Weighted cluster bounds for the infinite-U Hubbard model on a two-dimensional net with 10-rings and four sites per cell at n = 1/4

Spin-½ electrons move on an infinite two-dimensional lattice with sites A, B, C and D in each cell, and the operators c are projected so that no site is doubly occupied. Each cell's bonds, with the far end's cell offset in brackets, are of three types:
  α: A–C, C–D
  β: B–D, B–A(1,1)
  γ: B–B(1,0)
Coordination numbers are 2 for A, C and D, and 4 for B.

  H = −Σ_bonds t T_ij,

with T_ij = Σ_σ (c†_iσ c_jσ + h.c.) and n_i = n_i↑ + n_i↓. Here t = 1. There are n = 1/4 electrons per site, or 1 per cell, and e is the ground-state energy per site. How well do clusters of 2 to 10 sites bound e from below?

Bounds are rounded outwards (lower ones down, upper ones up), and levels are rounded down unless marked “about”; a tiny safety margin can shift even round values. Unless stated otherwise, gaps and percentages come from the printed numbers.

Single bonds. Sharing each site's terms equally among its bonds writes H − μ Σ n_i, with μ = −2, as a sum of two-site operators h.
  α, 2 per cell (1 = A, 2 = C): h = −T_12 + (n_1 + n_2). With N = 0 to 2 electrons the lowest levels are 0, 0 and 2.
  β, 2 per cell (1 = B, 2 = D): h = −T_12 + 0.5 n_1 + n_2. The levels are 0, 0.75 − 0.25√17 ≥ −0.2808 and 1.5.
  γ, 1 per cell (1 = B, 2 = B): h = −T_12 + 0.5(n_1 + n_2). The levels are 0, −0.5 and 1.
A cell has ⟨Σ n_i⟩ = 1, so e ≥ [2 × (0) + 2 × (−0.2808) − 0.5 − 2]/4 = −0.7654.

Upper bounds come from trial states. Uncorrelated sites, filled at random, have energy 0. A Fermi sea with one fixed spin direction on each site (a net spin of 0.12 per site) gives e ≤ −0.5029. Separate strips holding 14/15 of the bonds, in matrix-product states of bond dimension 50, give e ≤ −0.4870. A gap is the distance from a lower bound to −0.5029, relative to the energy 0.5029 gained over the uncorrelated sites.

Anderson's clusters. Averaging a ground state over the lattice's symmetries keeps its energy and gives equivalent terms equal means. The equivalent sites are A ~ D. So if a cluster operator h has the same total coefficient, for each type of term, as one cell of H − μ Σ n_i, then 4e − μ = ⟨h⟩, which is at least the lowest level λ of h over all sectors of particle number and Sᶻ. Each bound has its own best μ, and a cluster's means refer to a mixture of the lowest states of h with the right density. Several clusters (I, II, …) may share h, and then their λ add. In equal sharing, each of them counts once for every symmetric copy that it has per cell. The table gives the lower bound on e when each total is shared equally, and when the shares are optimized. Sites are named by position, so B10 is site B of cell (1,0).
row | sites | shape | bonds | largest sector | equal weights | optimized | gap | seconds
(a) | B00 C00 D00; B00 D00 B10 | path; path | 1α 1β; 1β 1γ | 6 | −0.7677 | −0.6829 | 36% | <0.1
(b) | B00 C00 D00 B10 | path | 1α 1β 1γ | 12 | −0.6780 | −0.6374 | 27% | <0.1
(c) | B00 C00 D00 B10 D10 | path | 1α 2β 1γ | 30 | −0.6490 | −0.6124 | 22% | 0.1
(d) | A00 B00 C00 D00 B10 | path | 2α 1β 1γ | 30 | −0.6855 | −0.6234 | 24% | <0.1
(e) | B00 C00 D00 B10 C10 D10 | path | 2α 2β 1γ | 90 | −0.6044 | −0.6044 | 20% | <0.1
(f) | B00 B10 C10 D10 B20 A21 | tree | 1α 2β 2γ | 90 | −0.6636 | −0.5844 | 16% | 0.1
(g) | A00 B00 C00 D00 B10 C10 D10 | path | 3α 2β 1γ | 210 | −0.6291 | −0.6032 | 20% | 0.3
(h) | B00 B10 C10 D10 B20 A21 C21 | tree | 2α 2β 2γ | 210 | −0.6132 | −0.5779 | 15% | 0.1
(i) | A00 B00 C00 D00 A10 B10 C10 D10 | path | 4α 2β 1γ | 560 | −0.6449 | −0.6032 | 20% | 0.3
(j) | B00 A10 B10 C10 D10 B20 A21 C21 | tree | 3α 2β 2γ | 560 | −0.6381 | −0.5710 | 14% | 0.7
(k) | A00 B00 C00 D00 A10 B10 C10 D10 A11 | tree | 4α 3β 1γ | 1680 | −0.6074 | −0.5876 | 17% | 2
(l) | B00 A10 B10 C10 D10 B20 A21 C21 D21 | tree | 4α 2β 2γ | 1680 | −0.6274 | −0.5649 | 12% | 1
(m) | B00 B10 A11 B11 C11 D11 A21 B21 C21 D21 | 10-ring | 4α 4β 2γ | 4200 | −0.5948 | −0.5948 | 18% | 1
(n) | B00 B01 A11 B11 C11 D11 B21 A22 C22 D22 | tree | 4α 3β 2γ | 4200 | −0.6218 | −0.5641 | 12% | 9
With equal weights (d), (f), (g), (h), (i), (j), (k), (l) and (n) each lose to some smaller cluster. Optimized, (f) with 6 sites beats every equal-weight row. At equal size, optimized (n) beats (m) despite having fewer bonds.

Number the sites as listed, from 1. Row (a) has bonds α 23, β 13 in I and β 12, γ 13 in II. Its optimized weights, at μ = −2.04, round to
  h on I = −2 T_23 − 0.12 T_13 + 2.14 n_3 + 0.09 n_1 + 2.04 n_2.
  h on II = −1.88 T_12 − T_13 + 1.94 n_2 + 1.65 n_1 + 0.3 n_3.
With 0, 1, 2, … electrons the lowest levels are about 0.000, 0.005, 0.18, 4.27 on I; 0.00, −0.696, 0.07, 3.89 on II. The proved minima give e ≥ [−0.0001 − 0.6956 − 2.04]/4 ≥ −0.6840. A separate certificate, not shown, has less rounded coefficients, and its own minima over all particle numbers give −0.6829.

Row (c) has bonds α 23, β 13 45, γ 14. Its optimized weights, at μ = −1.66, round to
  h = −2 T_23 − 1.3 T_13 − 0.7 T_45 − T_14 + 2.82 n_3 + 0.5 n_5 + 0.98 n_1 + 0.68 n_4 + 1.66 n_2.
The levels are about 0.00, −0.791, −0.787, 0.04, 1.99, 6.64. The proved minimum gives e ≥ [−0.7908 − 1.66]/4 = −0.6127. A separate certificate with less rounded coefficients gives −0.6124.

Row (f) has bonds α 34, β 24 26, γ 12 25. Its optimized weights, at μ = −1.7, round to
  h = −2 T_34 − 1.28 T_24 − 0.72 T_26 − (T_12 + T_25)/2 + 2.89 n_4 + 0.51 n_6 + 0.38(n_1 + n_5)/2 + 1.32 n_2 + 1.7 n_3.
The levels are about 0.00, −0.638, −0.637, −0.33, 0.17, 2.07, 6.80. The proved minimum gives e ≥ [−0.6377 − 1.7]/4 ≥ −0.5845. A separate certificate with less rounded coefficients gives −0.5844.

Row (l) has bonds α 24 45 78 89, β 35 37, γ 13 36. In its certificate, at μ = −1.39, h is the sum over rows of the coefficient times the average of the operators.
operators | equal share | mean at equal shares (uncertified) | optimized coefficient, rounded
T_ij on α bonds, total −2:
  T_24, T_89 | 1/2 | 0.39 | −0.51
  T_45, T_78 | 1/2 | 0.49 | −1.49
n_i on A and D, total 2.78:
  n_2, n_9 | 1/2 | 0.14 | 0.26
  n_5, n_7 | 1/2 | 0.33 | 2.52
n_i on B, total 1.39:
  n_1, n_6 | 2/3 | 0.12 | 0.14
  n_3 | 1/3 | 0.49 | 1.25
The terms that leave no choice add −2(T_35 + T_37)/2 − (T_13 + T_36)/2 + 1.39(n_4 + n_8)/2.
The levels are about 0.00, −0.70, −0.868, −0.873, −0.81, −0.54, −0.13, 0.88, 2.67, 5.56. The proved minimum gives e ≥ [−0.8727 − 1.39]/4 ≥ −0.5657. A separate certificate with less rounded coefficients gives −0.5649. Equal weights let ⟨n_3⟩ exceed ⟨n_1⟩ by 0.37, and the optimum brings both to about 0.35.

Reweighting (l) gains 0.0625, or 50% of its gap at equal weights. By the unrounded bounds of separate runs, reweighting only n_i gives 93% of that gain and only T_ij gives 3%.

The gap 0.0620 of (l) splits among the terms of H by the difference of their uncertified means:
term | coefficient per site | mean in the bound | in the best trial state | part of the gap
T_ij on α bonds | −0.5 | 0.3894 | 0.4064 | −0.0085
T_ij on β bonds | −0.5 | 0.4711 | 0.4190 | 0.0261
T_ij on γ bonds | −0.25 | 0.5384 | 0.3610 | 0.0444

Result: −0.5641 ≤ e ≤ −0.5029, a gap of 12%. The lower bound comes from row (n), by a separate certificate that is not shown.